Lehmann's bounds on two ¹A₁ levels of LiHe₂⁵⁺ (equilateral triangle, R = 2 bohr)

Two electrons move in the continuum around fixed nuclei: Li, He(1) and He(2) form an equilateral triangle of side R, where R = 2. In atomic units Ĥ = h₁ + h₂ + 1/r₁₂, with h = −∇²/2 − 3/r_Li − 2/r_He(1) − 2/r_He(2). Energies omit the nuclear repulsion, 4/2 + 2·6/2 = 8. The point group is C2v, with Li at (0, 0, 0.99), He(1) at (0, 1.00, −0.74) and He(2) at (0, −1.00, −0.74). In the sector ¹A₁ (totally symmetric), the levels are E₀ ≤ E₁ ≤ …, with each multiplet counted once. Enclose the lowest few together.

Energy bounds are rounded outwards (lower ones and ρ down, upper ones up), and certified gaps are rounded up. The height above E₀ and its percentage come from the printed bounds.

The states of h below −1.15 are counted by the eigenvalues above 1 of its Birman–Schwinger kernel. Expanding that in 1950 Sturmians, with a bound on the rest, shows that eigenvalue number 29 is at most 0.981, so there are only 28: 12×a₁ + 7×b₂ + 6×b₁ + 3×a₂. Gaussian orbitals |i⟩ approximate those, and 2×b₁ + 3×a₁ + b₂ more allow for correlation. Bounds on their residuals prove h ≥ Σ eᵢ|i⟩⟨i| − 1.15(1 − P), where P projects on all 34. These are the main ones used below, with their radius about the centre of charge, their mean inverse distance from each kind of centre (which shows where they sit) and their e:

orbital | √⟨r²⟩ | ⟨1/r_Li⟩ | ⟨1/r_He(1)⟩ | e
1a₁ | 1.10 | 2.96 | 0.52 | −6.533
2a₁ | 1.29 | 0.65 | 1.21 | −4.745
3a₁ | 1.5 | 0.89 | 0.74 | −2.859
4a₁ | 2.0 | 0.72 | 0.51 | −2.632
5a₁ | 2.0 | 0.57 | 0.64 | −2.396
6a₁ | 2.5 | 0.49 | 0.50 | −2.136

Without repulsion a configuration has its bare energy, the sum of its e. A state with an electron outside P is only known to lie above −6.533 − 1.15 = −7.683, a ceiling on every bound from these orbitals. Bazley's projection restores part of the repulsion: by Cauchy–Schwarz, 1/r₁₂ is at least the operator that is (Q r₁₂ Q)⁻¹ on a set Q of configurations and 0 elsewhere, so that replacement lowers every level.

Alone in Q, a configuration is lifted by 1/⟨r₁₂⟩, which is less than its true ⟨1/r₁₂⟩, while the others stay at their bare energies. The lowest few are:

sector | configuration | bare | ⟨r₁₂⟩ | bare + 1/⟨r₁₂⟩ | ⟨1/r₁₂⟩
¹A₁ | (1a₁)² | −6.533 − 6.533 = −13.066 | 0.7507 | −11.73 | 1.84
¹A₁ | 1a₁ 2a₁ | −6.533 − 4.745 = −11.278 | 1.867 | −10.74 | 0.666
¹A₁ | (2a₁)² | −4.745 − 4.745 = −9.490 | 1.478 | −8.81 | 0.922
¹A₁ | 1a₁ 3a₁ | −6.533 − 2.859 = −9.392 | 1.690 | −8.80 | 0.897
¹A₁ | 1a₁ 4a₁ | −6.533 − 2.632 = −9.165 | 1.917 | −8.64 | 0.694
¹A₁ | 1a₁ 5a₁ | −6.533 − 2.396 = −8.929 | 2.223 | −8.48 | 0.560
¹A₁ | 1a₁ 6a₁ | −6.533 − 2.136 = −8.669 | 2.652 | −8.29 | 0.488

That projection supplies a ρ ≤ Eₙ. Take the lowest n Ritz functions ψ of K correlated Gaussians, with upper bounds λ and residuals r = (Ĥ − λ)ψ. If their matrix of (Ĥ − x)(Ĥ − ρ) has k negative eigenvalues, then at least k levels lie between x and ρ, so Eₙ₋ₖ > x. That is Lehmann's bound. Even with half its kinetic energy, h is certified to stay above −12.9. So with T the electrons' kinetic energy and any s > 0, Ĥ + c ≥ (T + s)/2 for c = 25.8 + s/2. Dividing the product by Ĥ + c gives a weighted bound, in which (ρ + c)μ takes the place of ‖r‖² when x is near λ, for a certified μ ≥ 2⟨r|(T + s)⁻¹|r⟩. For comparison, "one by one" estimates the gap from applying that to single functions from the top down, each taking as its ρ the better of the result for the level above and Bazley's bound on it.

¹A₁ has 15·16/2 (a₁⊗a₁) + 8·9/2 (b₂⊗b₂) + 8·9/2 (b₁⊗b₁) + 3·4/2 (a₂⊗a₂) = 198 configurations. With Q made from the lowest orbitals:

orbitals | size of Q | E₀ ≥ | E₁ ≥ | E₂ ≥
1 | 1 | −11.734 | −11.278 | −9.490
2 | 3 | −11.718 | −10.707 | −9.392
3 | 4 | −11.718 | −10.705 | −9.392
4 | 5 | −11.716 | −10.705 | −9.392
6 | 10 | −11.701 | −10.673 | −9.165
9 | 21 | −11.673 | −10.669 | −8.783
13 | 38 | −11.667 | −10.663 | −8.770
28 | 133 | −11.653 | −10.658 | −8.763
31 | 167 | −11.630 | −10.649 | −8.756
34 | 198 | −11.562 | −10.637 | −8.754

Take n = 2, ρ = −8.754, s = 5 and c = 28.3. In brackets is each Ritz value's gap to its weighted lower bound, with both rounded outwards:

K | λ₀ | λ₁ | seconds
8 | −11.350 (1.002) | −10.506 (1.466) | 0.4
16 | −11.405 (0.191) | −10.567 (0.334) | 0.9
32 | −11.416 (0.037) | −10.580 (0.087) | 1.8
64 | −11.4183 (0.0039) | −10.584 (0.011) | 5.3
128 | −11.41851 (0.00040) | −10.5844 (0.0013) | 18
256 | −11.418528 (0.000043) | −10.58450 (0.00013) | 78

At K = 256, the certified gaps compare with the estimates from the matrix's diagonal alone:

level | ‖r‖²/(ρ − λ) | unweighted gap | μ(ρ + c)/(ρ − λ) | weighted gap | one by one
E₀ | 0.433/2.664528 ≈ 0.16 | 0.17 | 5.69×10⁻⁶·19.546/2.664528 ≈ 4.2×10⁻⁵ | 0.000043 | 0.00012
E₁ | 0.424/1.83050 ≈ 0.23 | 0.24 | 1.16×10⁻⁵·19.546/1.83050 ≈ 0.00012 | 0.00013 | 0.00012

level | leading configurations (uncertified) | best enclosure | height above E₀
E₀ | (1a₁)² 89%, 1a₁ 2a₁ 8% | [−11.418571, −11.418528] | —
E₁ | 1a₁ 2a₁ 89%, (1a₁)² 7% | [−10.58463, −10.58450] | [0.833898, 0.834071] (±0.010%)